A few dressed operators in place of all of T1 and T2: H₆⁻ as a regular octahedron with edges of 1.25 Å

H₆⁻, as a regular octahedron (1 opposite 3, 2 opposite 4) with edges of 1.25 Å. We keep all 7 electrons, in 6 localized ROHF/6-31G orbitals of the quartet. Filled in the mean field: 1 = s(H5), 2 = s(H6). Half filled: 3 = s(H1) − s(H3), 4 = σ*(H1–H2–H3), 5 = σ*(H1–H4–H3). Empty: 6 = s(H5) + s(H6).

H = Σ h_pq E_pq + ½ Σ (pq|rs)(E_pq E_rs − δ_qr E_ps), where E_pq = a_p†a_q + b_p†b_q, and a and b annihilate up and down electrons. Our bounds are for this finite model, defined by these rounded integrals, with h_pq = h_qp, (pq|rs) = (qp|rs) = (rs|pq) and all others zero. Repulsion integrals under 15 were replaced by their mean field. All energies are in millihartree.
h11 = −2466, h22 = −2466, h33 = −2192, h44 = −1965, h55 = −1965, h66 = −1892, h12 = −293, h14 = −6, h15 = −6, h16 = 8, h24 = −6, h25 = −6, h26 = 8, h45 = 269, h46 = 7, h56 = 7
(11|11) = 510, (11|22) = 333, (11|33) = 370, (11|44) = 351, (11|55) = 351, (11|66) = 436, (22|22) = 510, (22|33) = 370, (22|44) = 351, (22|55) = 351, (22|66) = 436, (33|33) = 448, (33|44) = 351, (33|55) = 351, (33|66) = 372, (44|44) = 470, (44|55) = 290, (44|66) = 354, (55|55) = 470, (55|66) = 354, (66|66) = 472
(12|12) = 21, (13|13) = 49, (14|14) = 35, (15|15) = 35, (16|16) = 97, (23|23) = 49, (24|24) = 35, (25|25) = 35, (26|26) = 97, (34|34) = 50, (35|35) = 50, (36|36) = 41, (45|45) = 17, (46|46) = 35, (56|56) = 35
(11|16) = 94, (11|26) = −52, (11|45) = −19, (22|16) = −52, (22|26) = 94, (22|45) = −19, (33|12) = 37, (33|14) = 23, (33|15) = 23, (33|16) = −23, (33|24) = 23, (33|25) = 23, (33|26) = −23, (33|46) = −27, (33|56) = −27, (44|12) = 34, (44|14) = −53, (44|15) = 30, (44|16) = −23, (44|24) = −53, (44|25) = 30, (44|26) = −23, (44|45) = −25, (44|46) = 54, (44|56) = −27, (55|12) = 34, (55|14) = 30, (55|15) = −53, (55|16) = −23, (55|24) = 30, (55|25) = −53, (55|26) = −23, (55|45) = −25, (55|46) = −27, (55|56) = 54, (66|16) = 32, (66|26) = 32, (66|45) = −18
(12|16) = −21, (12|26) = −21, (13|23) = 39, (13|34) = 41, (13|35) = 41, (13|36) = −39, (14|24) = 28, (14|46) = −31, (15|25) = 28, (15|56) = −31, (16|26) = −39, (23|34) = 41, (23|35) = 41, (23|36) = −39, (24|46) = −31, (25|56) = −31, (34|35) = 40, (34|36) = −40, (35|36) = −40

Can we bound the energy E of the lowest quartet to within 3 with a few well-chosen sums of cubic operators? The variational 2-RDM (two-electron reduced density matrix) lower bound, or bootstrap, is a semidefinite program. Its unknowns are the one- and two-body moments (expectation values), and it minimizes ⟨H⟩ under conditions that the true state meets. The moments that it finds, the minimizer, need not be those of any state. They can be taken real, and averaged over spin rotations and the changes of orbitals' signs that leave H unchanged. For an open shell, averaging over rotations makes the program smaller but the bound weaker. We start with the sum rules ⟨N⟩ = 7, ⟨E_pq N⟩ = 7⟨E_pq⟩ and ⟨S²⟩ = 15/4, and with ⟨O†O⟩ ≥ 0 for every O that removes two electrons (the P condition), adds two (Q) or moves one (G). The three-index conditions T1 and T2 are large, so we impose them only on a few chosen operators, such as eigenvectors of their matrices at the current minimizer. Each can give a separate inequality, or a row of a small matrix, which covers their combinations too. At each step we try further conditions, shortlist them by their results, and from that list keep the cheapest that meets the target, or else the cheapest that gains at least three quarters as much as the best.

For orbital 1, say, α1 = a1†a1, β1 = b1†b1, α1′ = 1 − α1, n1 = E11, m1 = 2 − n1, q1 = n1 − 1, S1 is its spin, and z1 and s1 project on zero and single occupation. A configuration lists the number of electrons in each orbital. The upper bound comes from a truncated configuration-interaction (CI) trial state, here CI in the configurations 221110, 211111, 121111, 201112, 021112 and 111112, at −8790.80. Its main configurations, with their weights rounded down, are 221110 96.0%, 211111 1.0%, 121111 1.0%, 201112 0.72%, 021112 0.72%, 111112 0.49%. We build several such states with the help of full CI, which is affordable here, and pick one with a small error. Full CI also guides the search, by showing how much is left to gain. Numbers are computed in floating point unless they are called proved. Proved bounds are rounded outwards. Unproved energies and gains can be off by 1 in their last digit, as we round them so that they add up. Working uses the printed numbers, an expectation value given without working uses the unrounded moments, and a 0 may be a small number rounded.

Step 1. P, Q and G give −8825.28, which leaves a gap of 34.48. We show a few of the moments, rounded, in units of 10⁻³. We mostly pick ones that differ a lot from the trial state's, or that a test below depends on.
moment | meaning | trial state | minimizer
n6 | electrons in orbital 6 | 59 | 304
q3 | excess electrons in orbital 3 | 0 | 188
s3 | orbital 3 singly occupied | 1000 | 783
S4·S5 | spin correlation of σ*(H1–H2–H3) and σ*(H1–H4–H3) | 250 | 6
E21 | an electron from s(H5) to s(H6) | 7 | 178
E54 | an electron from σ*(H1–H2–H3) to σ*(H1–H4–H3) | 0 | −310
E54q3 | an electron from σ*(H1–H2–H3) to σ*(H1–H4–H3), times excess electrons in orbital 3 | 0 | −158
Against the trial state, the minimizer changes the terms of H that move no electrons by +185.6. Among the others, it saves most on moving an electron from σ*(H1–H2–H3) to σ*(H1–H4–H3) (−91.4), then an electron from s(H5) to s(H6) (−59.7).

Erdahl's T1 condition is ⟨O†O + OO†⟩ ≥ 0 for any sum O of products of three annihilators. The three-body terms cancel. T2 is like T1, but for products of a creator followed by two annihilators.
We count one eigenvector for each spin multiplet, and mark the quartets with a star. T1's lowest eigenvalues are −42, −38, −29, −26, −22, −20, −19, −19, −15, −14. T2's lowest eigenvalues are −60, −46, −44, −39, −37, −32, −27, −26, −26, −22. The lowest eigenvector of T2 begins 0.36 a4†b6a1 − 0.36 a4†b6a2 + 0.36 a5†b6a1 − 0.36 a5†b6a2. These terms carry 52% of its weight, and on their own give ⟨O†O + OO†⟩ = 3, so the small terms are what makes it negative.

To find the numbered tests, we scan thousands of simple three-index inequalities at the minimizer, and pick a few that it breaks, favouring short ones with a large estimated gain.

(1) This tests the amplitude for moving an electron from σ*(H1–H2–H3) to σ*(H1–H4–H3) with the T1 operators u = a3b3a6, v = a3b3a4 and w = a3b3a5, writing (u,v) for ⟨u†v + vu†⟩.
(u,u) = ⟨α3β3α6 + α3′β3′α6′⟩ = ⟨½ − ½ q3 − ½ s3 + ½ q3n6⟩ = 500 − ½(188) − ½(783) + ½(−39) = −5, which is already impossible
(v,v) = ⟨α3β3α4 + α3′β3′α4′⟩ = ⟨½ − ½ s3 + ½ q3q4⟩ = 500 − ½(783) + ½(−67) = 75
(w,w) = ⟨α3β3α5 + α3′β3′α5′⟩ = ⟨½ − ½ s3 + ½ q3q5⟩ = 500 − ½(783) + ½(−67) = 75
(u,v) = ⟨−a6†a4 + a6†a4α3 + a6†a4β3⟩ = ⟨½ E64q3⟩ = ½(25) = 12.5
(u,w) = ⟨−a6†a5 + a6†a5α3 + a6†a5β3⟩ = ⟨½ E65q3⟩ = ½(25) = 12.5
(v,w) = ⟨−a5†a4 + a5†a4α3 + a5†a4β3⟩ = ⟨½ E54q3⟩ = ½(−158) = −79
For O = 2u − v − w, (O,O) = 4(−5) + 75 + 75 − 4(12.5) − 4(12.5) + 2(−79) = −128, which is impossible. The trial state gives 0.

T2′ extends T2 by letting each of its two squares add its own single annihilators, on any of the same orbitals, to O. Three sets in braces give the orbitals for each of O's three factors. Eigenvectors halfway to the trial state are taken at the mean of its moments and the minimizer's.
A condition's cost is its number of Lagrange multipliers: one for an equation or inequality, and r(r + 1)/2 for each spin block with r rows, which makes 2034 for P, Q and G. Its gain is the rise in the bound when we add it and solve again.
condition | cost | gain
lowest T2 eigenvector | 1 | 6.86
T1 on {3}{3}{4,5,6} | 6 | 2.19
8 lowest T1 eigenvectors as separate inequalities | 8 | 12.11
8 lowest T2 eigenvectors as separate inequalities | 8 | 9.14
16 lowest T1 eigenvectors as separate inequalities | 16 | 13.69
8 lowest T1 eigenvectors as one matrix | 36 | 12.23
8 lowest T1 eigenvectors halfway to the trial state as one matrix | 36 | 12.08
8 lowest T2 eigenvectors as one matrix | 36 | 9.61
16 lowest T2 eigenvectors as one matrix | 136 | 13.25
T2′ on the commutators [H, a_p] | 171 | 0.00
T1 on {6}{3,4,5}{1,2,5,6} | 246 | 7.99
We keep the 8 lowest T1 eigenvectors as separate inequalities, and the gap falls to 22.37.

Step 2.
moment | meaning | trial state | minimizer
n6 | electrons in orbital 6 | 59 | 271
m2n6 | holes in s(H6) times electrons in orbital 6 | 49 | 194
S4·S5 | spin correlation of σ*(H1–H2–H3) and σ*(H1–H4–H3) | 250 | 21
E54 | an electron from σ*(H1–H2–H3) to σ*(H1–H4–H3) | 0 | −298
E21n6 | an electron from s(H5) to s(H6), times electrons in orbital 6 | 24 | 129

T1's lowest eigenvalues are −15, −11, −7.3, −6.8, −6.5, −5.6, −4.5, −4.1, −3.3, −2.7. T2's lowest eigenvalues are −28, −22, −21, −18, −16, −15, −13, −12, −12, −11. The lowest eigenvector of T2 begins 0.35 a4†b6a1 − 0.35 a4†b6a2 + 0.35 a5†b6a1 − 0.35 a5†b6a2. These terms carry 49% of its weight, and on their own give ⟨O†O + OO†⟩ = 16.

(2) This tests the amplitude for moving an electron from s(H5) to s(H6) with the T1 operators u = a1a2b6, v = b1a2a6 and w = a2b2a6.
(u,u) = ⟨α1α2β6 + α1′α2′β6′⟩ = ⟨½ n6 + ¼ m1m2 − ¼ m1n6 − ¼ m2n6 + ⅓ S1·S2 − ⅓ S1·S6 − ⅓ S2·S6⟩ = 33
(v,v) = ⟨β1α2α6 + β1′α2′α6′⟩ = ⟨½ n6 + ¼ m1m2 − ¼ m1n6 − ¼ m2n6 − ⅓ S1·S2 − ⅓ S1·S6 + ⅓ S2·S6⟩ = 48
(w,w) = ⟨α2β2α6 + α2′β2′α6′⟩ = ⟨½ n6 + z2 − ½ m2n6⟩ = 58
(u,v) = ⟨−a1†b6†b1a6⟩ = ⟨⅔ S1·S6⟩ = 18
(u,w) = ⟨a6†b2†b6a1⟩ = ⟨⅙ E21n6 + ⅓ E61E26⟩ = 18
(v,w) = ⟨b2†b1α2′ − b2†b1α6⟩ = ⟨½ m2E21 − ⅓ E21n6 − ⅙ E61E26⟩ = −38
For O = u − v − w, (O,O) = 33 + 48 + 58 − 2(18) − 2(18) + 2(−38) = −9, which is impossible. The trial state gives 21.5. Mixing in 9/30.5 ≈ 30% of the trial state would repair it, so alone it can close at most that much of the gap.

Braces limit O to some orbitals.
To search for good orbitals for a type of condition, we estimate the gains of many choices, solve with up to three of the most promising, and list the best. Other candidates may just take the orbitals of a numbered test. In all we solve with 11 conditions, and list 10.
condition | cost | gain
lowest T2 eigenvector | 1 | 3.06
(2) alone | 1 | 0.23
8 lowest T1 eigenvectors as separate inequalities | 8 | 4.65
8 lowest T2 eigenvectors as separate inequalities | 8 | 5.38
16 lowest T2 eigenvectors as separate inequalities | 16 | 6.06
8 lowest T1 eigenvectors as one matrix | 36 | 5.57
8 lowest T2 eigenvectors as one matrix | 36 | 5.87
13 lowest T1 eigenvectors as one matrix | 91 | 5.99
8 lowest T1 eigenvectors in one matrix with those kept | 136 | 6.22
T1 on {1,2,5,6} | 220 | 3.07
We keep the 8 lowest T2 eigenvectors as separate inequalities, and the gap falls to 16.99.

Step 3. The unit is now 10⁻⁴.
moment | meaning | trial state | minimizer
s3 | orbital 3 singly occupied | 10000 | 8064
m1n6 | holes in s(H5) times electrons in orbital 6 | 492 | 1747
S4·S5 | spin correlation of σ*(H1–H2–H3) and σ*(H1–H4–H3) | 2500 | 731
E54 | an electron from σ*(H1–H2–H3) to σ*(H1–H4–H3) | 0 | −2385
E21n6 | an electron from s(H5) to s(H6), times electrons in orbital 6 | 238 | 1339

T1's lowest eigenvalues are −109, −105, −91, −85, −85, −61, −55, −44, −39, −38. T2's lowest eigenvalues are −117, −103, −97, −92, −84*, −82, −79, −71*, −65, −58. The lowest eigenvector of T2 begins 0.44 a6†b4a4 − 0.44 a6†b5a5 − 0.27 a5†b4a4 + 0.27 a4†b5a5 − 0.24 a4†b5a4 − 0.24 a5†a5b4. These terms carry 65% of its weight, and on their own give ⟨O†O + OO†⟩ = 713.

(3) This tests the amplitude for moving an electron from s(H5) to s(H6) with the T1 operators u = a1b1a6, v = a1a2b6 and w = a1b2a6.
(u,u) = ⟨α1β1α6 + α1′β1′α6′⟩ = ⟨½ n6 + z1 − ½ m1n6⟩ = 585
(v,v) = ⟨α1α2β6 + α1′α2′β6′⟩ = ⟨½ n6 + ¼ m1m2 − ¼ m1n6 − ¼ m2n6 + ⅓ S1·S2 − ⅓ S1·S6 − ⅓ S2·S6⟩ = 291
(w,w) = ⟨α1β2α6 + α1′β2′α6′⟩ = ⟨½ n6 + ¼ m1m2 − ¼ m1n6 − ¼ m2n6 − ⅓ S1·S2 + ⅓ S1·S6 − ⅓ S2·S6⟩ = 501
(u,v) = ⟨−a2†b6†b1a6⟩ = ⟨−⅙ E21n6 − ⅓ E61E26⟩ = −175
(u,w) = ⟨−b2†b1α1′ + b2†b1α6⟩ = ⟨−½ E21m1 + ⅓ E21n6 + ⅙ E61E26⟩ = 393
(v,w) = ⟨−a2†b6†b2a6⟩ = ⟨⅔ S2·S6⟩ = 185
For O = u + v − w, (O,O) = 585 + 291 + 501 + 2(−175) − 2(393) − 2(185) = −129, which is impossible. The trial state gives 215. So alone it can close at most 129/344 ≈ 38% of the gap.

We solve with 12 conditions, and list 10.
condition | cost | gain
(3) alone | 1 | 0.19
8 lowest T1 eigenvectors as separate inequalities | 8 | 1.24
8 lowest T2 eigenvectors as separate inequalities | 8 | 2.03
13 lowest T1 eigenvectors as separate inequalities | 13 | 1.48
8 lowest T2 eigenvectors as one matrix | 24 | 2.12
8 lowest T1 eigenvectors as one matrix | 36 | 1.86
16 lowest T2 eigenvectors as one matrix | 88 | 2.37
8 lowest T2 eigenvectors in one matrix with those kept | 108 | 2.53
8 lowest T1 eigenvectors in one matrix with those kept | 136 | 2.15
T2 on {1,2}†{1,2}{3,4} | 172 | 0.40
We keep the 8 lowest T2 eigenvectors as separate inequalities, and the gap falls to 14.96.

Step 4. The unit is now 10⁻³.
moment | meaning | trial state | minimizer
n6 | electrons in orbital 6 | 59 | 220
q3 | excess electrons in orbital 3 | 0 | 111
S4·S5 | spin correlation of σ*(H1–H2–H3) and σ*(H1–H4–H3) | 250 | 81
E54 | an electron from σ*(H1–H2–H3) to σ*(H1–H4–H3) | 0 | −222
E54q3 | an electron from σ*(H1–H2–H3) to σ*(H1–H4–H3), times excess electrons in orbital 3 | 0 | −78
Against the trial state, the minimizer changes the terms of H that move no electrons by +127.8. Among the others, it saves most on moving an electron from σ*(H1–H2–H3) to σ*(H1–H4–H3) (−66.0), then an electron from s(H5) to s(H6) (−46.8).

T1's lowest eigenvalues are −5.1, −4.9, −4.9, −4.5, −4.3, −3.7, −3.5, −2.5, −1.2, −0.3. T2's lowest eigenvalues are −6.1, −5.4, −3.4, −3.3, −2.9, −2.7, −2.6, −2.0, −1.8, −1.7. The lowest eigenvector of T2 begins 0.44 a6†b6a4 + 0.43 a6†b6a5 − 0.31 a6†a6b4 − 0.30 a6†a6b5 + 0.22 a6†b4a4. These terms carry 61% of its weight, and on their own give ⟨O†O + OO†⟩ = 24.

(4) This tests the amplitude for moving an electron from σ*(H1–H2–H3) to σ*(H1–H4–H3) with the T1 operators u = a3b3a4, v = a3b3a5 and w = a3b3a6.
(u,u) = ⟨α3β3α4 + α3′β3′α4′⟩ = ⟨½ − ½ s3 + ½ q3q4⟩ = 500 − ½(879) + ½(−34) = 43.5
(v,v) = ⟨α3β3α5 + α3′β3′α5′⟩ = ⟨½ − ½ s3 + ½ q3q5⟩ = 500 − ½(879) + ½(−34) = 43.5
(w,w) = ⟨α3β3α6 + α3′β3′α6′⟩ = ⟨½ − ½ q3 − ½ s3 + ½ q3n6⟩ = 500 − ½(111) − ½(879) + ½(14) = 12
(u,v) = ⟨−a5†a4 + a5†a4α3 + a5†a4β3⟩ = ⟨½ E54q3⟩ = ½(−78) = −39
(u,w) = ⟨−a6†a4 + a6†a4α3 + a6†a4β3⟩ = ⟨½ E64q3⟩ = ½(15) = 7.5
(v,w) = ⟨−a6†a5 + a6†a5α3 + a6†a5β3⟩ = ⟨½ E65q3⟩ = ½(15) = 7.5
For O = u + v − w, (O,O) = 43.5 + 43.5 + 12 + 2(−39) − 2(7.5) − 2(7.5) = −9, which is impossible. The trial state gives 0.

condition | cost | gain
lowest T1 eigenvector | 1 | 0.05
lowest T2 eigenvector | 1 | 0.19
T1 on {3}{3}{4,5,6} | 6 | 0.10
8 lowest T1 eigenvectors as separate inequalities | 8 | 0.68
8 lowest T2 eigenvectors as separate inequalities | 8 | 0.47
8 lowest T1 eigenvectors as one matrix | 36 | 1.09
8 lowest T2 eigenvectors as one matrix | 36 | 0.69
8 lowest T1 eigenvectors in one matrix with those kept | 136 | 1.47
8 lowest T2 eigenvectors in one matrix with those kept | 256 | 1.43
We keep the 8 lowest T1 eigenvectors in one matrix with those kept, and the gap falls to 13.49.

Step 5.
moment | meaning | trial state | minimizer
q3 | excess electrons in orbital 3 | 0 | 138
s3 | orbital 3 singly occupied | 1000 | 852
S4·S5 | spin correlation of σ*(H1–H2–H3) and σ*(H1–H4–H3) | 250 | 89
E21 | an electron from s(H5) to s(H6) | 7 | 133
E54 | an electron from σ*(H1–H2–H3) to σ*(H1–H4–H3) | 0 | −213

T1's lowest eigenvalues are −10, −8.1, −7.7, −4.2, −3.5, −2.6, −1.9, −1.8, −1.0, 0.0. T2's lowest eigenvalues are −9.8, −7.5, −6.7, −6.5, −4.4, −4.0, −3.5, −3.0, −2.7, −2.7. The lowest eigenvector of T1 begins 0.38 b6a5b2 − 0.37 b6a4b2 − 0.33 b6a5b1 + 0.32 b6a4b1 + 0.30 b6b5a5. These terms carry 58% of its weight, and on their own give ⟨O†O + OO†⟩ = 19.

We solve with 11 conditions, and list 9.
condition | cost | gain
lowest T2 eigenvector | 1 | 0.03
8 lowest T1 eigenvectors as separate inequalities | 8 | 0.53
8 lowest T2 eigenvectors as separate inequalities | 8 | 0.50
8 lowest T1 eigenvectors as one matrix | 36 | 0.65
8 lowest T2 eigenvectors as one matrix | 36 | 0.60
10 lowest T1 eigenvectors as one matrix | 55 | 0.66
T1 on {1,6}{4,5}{1,2,6} | 157 | 0.08
8 lowest T2 eigenvectors in one matrix with those kept | 256 | 0.96
8 lowest T1 eigenvectors in one matrix with those kept | 300 | 0.81
We keep the 8 lowest T2 eigenvectors in one matrix with those kept, and the gap falls to 12.53.

Step 6. The unit is now 10⁻⁴.
moment | meaning | trial state | minimizer
q3 | excess electrons in orbital 3 | 0 | 1467
s3 | orbital 3 singly occupied | 10000 | 8416
S4·S5 | spin correlation of σ*(H1–H2–H3) and σ*(H1–H4–H3) | 2500 | 597
E21 | an electron from s(H5) to s(H6) | 69 | 1531
E54 | an electron from σ*(H1–H2–H3) to σ*(H1–H4–H3) | 0 | −2462

T1's lowest eigenvalues are −47, −43, −43, −26, −21, −15, −6.8, −6.7. T2's lowest eigenvalues are −39, −38, −27, −24, −18, −15, −13, −12, −8.6, −7.3. The lowest eigenvector of T1 begins 0.40 b6a5b1 − 0.39 a6b5b1 − 0.38 b6a4b1 + 0.36 a6b4b1 − 0.27 a6b5b2. These terms carry 66% of its weight, and on their own give ⟨O†O + OO†⟩ = 59.

We solve with 11 conditions, and list 9.
condition | cost | gain
lowest T1 eigenvector | 1 | 0.08
lowest T2 eigenvector | 1 | 0.02
8 lowest T1 eigenvectors as separate inequalities | 8 | 0.28
8 lowest T2 eigenvectors as separate inequalities | 8 | 0.37
8 lowest T1 eigenvectors as one matrix | 36 | 0.51
8 lowest T2 eigenvectors as one matrix | 36 | 0.45
T1 on {6}{4,5}{1,2,4,5,6} | 120 | 0.02
8 lowest T1 eigenvectors in one matrix with those kept | 300 | 0.62
8 lowest T2 eigenvectors in one matrix with those kept | 468 | 0.67
We keep the 8 lowest T1 eigenvectors as one matrix, and the gap falls to 12.02.

We stop here, at our limit of six steps.

These six additions cost 452, and fall short of the target. Leaving out each addition in turn would lose 0.00, 0.00, 0.00, 1.45, 0.90 and 0.51. For comparison, P, Q and G would leave 14.75 with all of T1 at a cost of 2695, or 7.91 with all of T2′ at a cost of 30201.

For the member of the multiplet with Sz = S, which S₊ annihilates, instead of the average over rotations, P, Q and G alone would cost 5772 and leave an energy gap of 0.59.

For the conditions that we kept, the Lagrange multipliers write H as a constant plus terms with nonnegative expectation values (a sum-of-squares certificate, too long to print). Rounding them and the trial state, checking in exact arithmetic and rounding the result outwards proves −8802.82 ≤ E ≤ −8790.79.
Evaluating the certificate in the trial state shows where the remaining gap is, rounded so as to add up: 0.15 in P, 2.36 in Q, 3.49 in G, 0.16 in step 3's addition, 2.33 in step 4's addition, 2.65 in step 5's addition and 0.88 in step 6's addition. The other conditions have under 0.01 each. Full CI gives −8791.35, so 0.55 of the gap is the trial state's own error.